Ground-space overlaps and the gap of a 4-state chain with a matrix-product ground state

On an infinite chain with the states |0⟩, |1⟩, |2⟩, |3⟩, Ω has amplitudes ⋯A(s₁)A(s₂)⋯, where
A(0) = [[0,2], [−1,2]]
A(1) = [[2,1], [1,2]]
A(2) = [[1,1], [1,0]]
A(3) = [[0,1], [−2,2]]
In H = Σhᵢ, each h projects 2 adjacent sites on the kernel of their density matrix in Ω. Bound the bulk gap Δ.

All bounds are rounded outwards (lower ones down, upper ones up). Percentages come from the printed bounds.

The entries of A(s₁)A(s₂) give the 2-site states that occur in Ω:
(1,1): −2|00⟩ + 2|01⟩ + 2|02⟩ − 4|03⟩ − |10⟩ + 5|11⟩ + 3|12⟩ − 2|13⟩ − |20⟩ + 3|21⟩ + 2|22⟩ − 2|23⟩ − |30⟩ + |31⟩ + |32⟩ − 2|33⟩
(1,2): 4|00⟩ + 4|01⟩ + 4|03⟩ + 6|10⟩ + 4|11⟩ + 2|12⟩ + 4|13⟩ + 4|20⟩ + 3|21⟩ + |22⟩ + 3|23⟩ + 2|30⟩ + 2|31⟩ + 2|33⟩
(2,1): −2|00⟩ + |02⟩ − 4|03⟩ − 2|10⟩ + 4|11⟩ + 3|12⟩ − 4|13⟩ + 2|21⟩ + |22⟩ − 2|30⟩ − 2|31⟩ − 4|33⟩
(2,2): 2|00⟩ + 3|01⟩ − |02⟩ + 3|03⟩ + 6|10⟩ + 5|11⟩ + |12⟩ + 5|13⟩ + 2|20⟩ + |21⟩ + |22⟩ + |23⟩ + 2|31⟩ − 2|32⟩ + 2|33⟩
They span 4 of 16 dimensions. Products of length 1 span all 2×2 matrices and 2 sites have exactly 4 zero-energy states. So on any longer stretch those differ only by their end indices, and Ω is the infinite chain's only one.

Lower bounds. Let εₘ be the least nonzero level of m consecutive terms with open ends. Terms more than 1 apart commute, so their products are ≥ 0, and ‖h‖ ≤ 1. Squaring the block and adding its translates, as Knabe did, then gives Δ ≥ (mεₘ − 1)/(m − 1), which no length below makes positive. A semidefinite program also finds a γ for which H² − γH splits into positive m-term pieces and positive distant products, so Δ ≥ γ.
m | largest matrix | εₘ ≥ | unknowns in the program | γ | seconds
2 | 64 | 0.1809 | 78 | fails (≈ −0.092) | 0.06
3 | 256 | 0.1232 | 1830 | 0.0662 | 4
4 | 1024 | 0.0994 | – | not run | 1

The transfer map E(X) = ΣA(s)XA(s)ᵀ is [[5,3,3,7], [3,4,−2,8], [3,−2,4,8], [7,−4,−4,12]] on X₁₁,X₁₂,X₂₁,X₂₂. From (x − 6)(x − 14)(x² − 5x + 21) = 0 its top eigenvalue is λ = 14, with left eigenvector L = [[4,−1], [−1,6]] and right R = [[44,31], [31,30]]. The next in modulus is 6, so the correlation length is 1.18.

Inner products of n-site ground states are entries of Eⁿ:
E²: [[92,−7,−7,167], [77,−3,−39,133], [77,−39,−3,133], [95,−35,−35,129]]
E³: [[1587,−406,−406,2536], [1190,−235,−451,1799], [1190,−451,−235,1799], [1168,−301,−301,1653]]
E⁴: [[23251,−6195,−6195,35045], [16485,−3664,−4960,24430], [16485,−4960,−3664,24430], [15605,−3710,−3710,23196]]
They fix δ = ‖G_XY G_YZ − G_XYZ‖, where G projects on the zero-energy states of adjacent stretches X, Y, Z. Following Fannes, Nachtergaele and Werner, cover the chain by blocks XY of m terms, s = |X| = |Z| sites apart. Each is at least εₘ(1 − G), and those projectors add up to an operator with gap at least 1 − 2δ. Averaging over the s placements gives Δ ≥ (s/m)εₘ(1 − 2δ):
2+1+2 sites: δ ≤ 0.829, no bound
2+2+2 sites: δ ≤ 0.434, Δ ≥ (2/3)·0.1232·0.132 ≥ 0.0108
3+2+3 sites: δ ≤ 0.434, Δ ≥ (3/4)·0.0994·0.132 ≥ 0.00984
Nachtergaele's martingale method instead sorts an excitation by the leftmost site Z at which it leaves the ground space. If YZ has n sites and m terms, X is infinite and δ√n < 1, then Δ ≥ εₘ(1 − δ√n)²/m:
∞+2+1 sites: δ ≤ 0.415, δ√3 ≤ 0.719, Δ ≥ 0.1809·0.281²/2 ≥ 0.00714
∞+3+1 sites: δ ≤ 0.164, δ√4 ≤ 0.328, Δ ≥ 0.1232·0.672²/3 ≥ 0.0185
∞+4+1 sites: δ ≤ 0.0687, δ√5 ≤ 0.154, Δ ≥ 0.0994·0.846²/4 ≥ 0.0177

One site has density matrix [[604,945,487,347], [945,2442,1164,151], [487,1164,658,85], [347,151,85,412]]/4116. A single mode Σₓe^(ikx)(Oₓ − ⟨O⟩)Ω is orthogonal to Ω, so Δ is at most its energy f/S, where f and S are the Fourier sums over all x of ⟨O₀†HOₓ⟩ and of the connected Cₓ = ⟨O₀†Oₓ⟩. Cₓ and S come from unrounded values. The 9 best distinct bounds from the |s⟩⟨t|, with k the best multiple of π/2 or π/3 for each O:
O | ⟨O⟩ | C₀, C₁, C₂ | f | k | S | Δ ≤
|0⟩⟨1| | 45/196 | 0.541, 0.0259, 0.00902 | 0.739 − 0.0448 cos k | 0 | 0.631 | 1.11
|0⟩⟨3| | 0.0843 | 0.0930, 0.0112, 0.00605 | 0.1342 − 0.008426 cos k | 0 | 0.1299 | 0.969
|1⟩⟨0| | 45/196 | 0.0940, 0.0259, 0.00902 | 0.1132 + 0.02033 cos k | 0 | 0.1840 | 0.726
|1⟩⟨1| | 407/686 | 0.241, 0.0288, 0.0148 | 0.343 + 0.0106 cos k | 0 | 0.330 | 1.08
|1⟩⟨2| | 97/343 | 0.0799, 0.0148, 0.00394 | 0.1024 + 0.005297 cos k | 0 | 0.1131 | 0.953
|1⟩⟨3| | 0.0367 | 0.0988, 0.0177, 0.0184 | 0.09120 − 0.01357 cos k | 0 | 0.2082 | 0.373
|2⟩⟨3| | 85/4116 | 0.0997, −0.00589, 0.000197 | 0.126 − 0.0255 cos k | 0 | 0.0937 | 1.08
|3⟩⟨1| | 0.0367 | 0.592, 0.0177, 0.0184 | 0.6421 − 0.02422 cos k | 0 | 0.7014 | 0.881
|3⟩⟨3| | 0.100 | 0.0901, 0.0240, 0.00231 | 0.104 + 0.0182 cos k | 0 | 0.137 | 0.892
Optimizing a plane wave of one tensor that replaces the A's on 1, 2, 3, 4 sites (12, 48, 192, 768 parameters, 4 s) gives Δ ≤ 0.0763, 0.0736, 0.0733, 0.0733 at k = 0.

So 0.0662 ≤ Δ ≤ 0.0733, a width of 9.7% of the upper bound. Overlapping blocks reach 15% of the upper bound, and the martingale method 25%.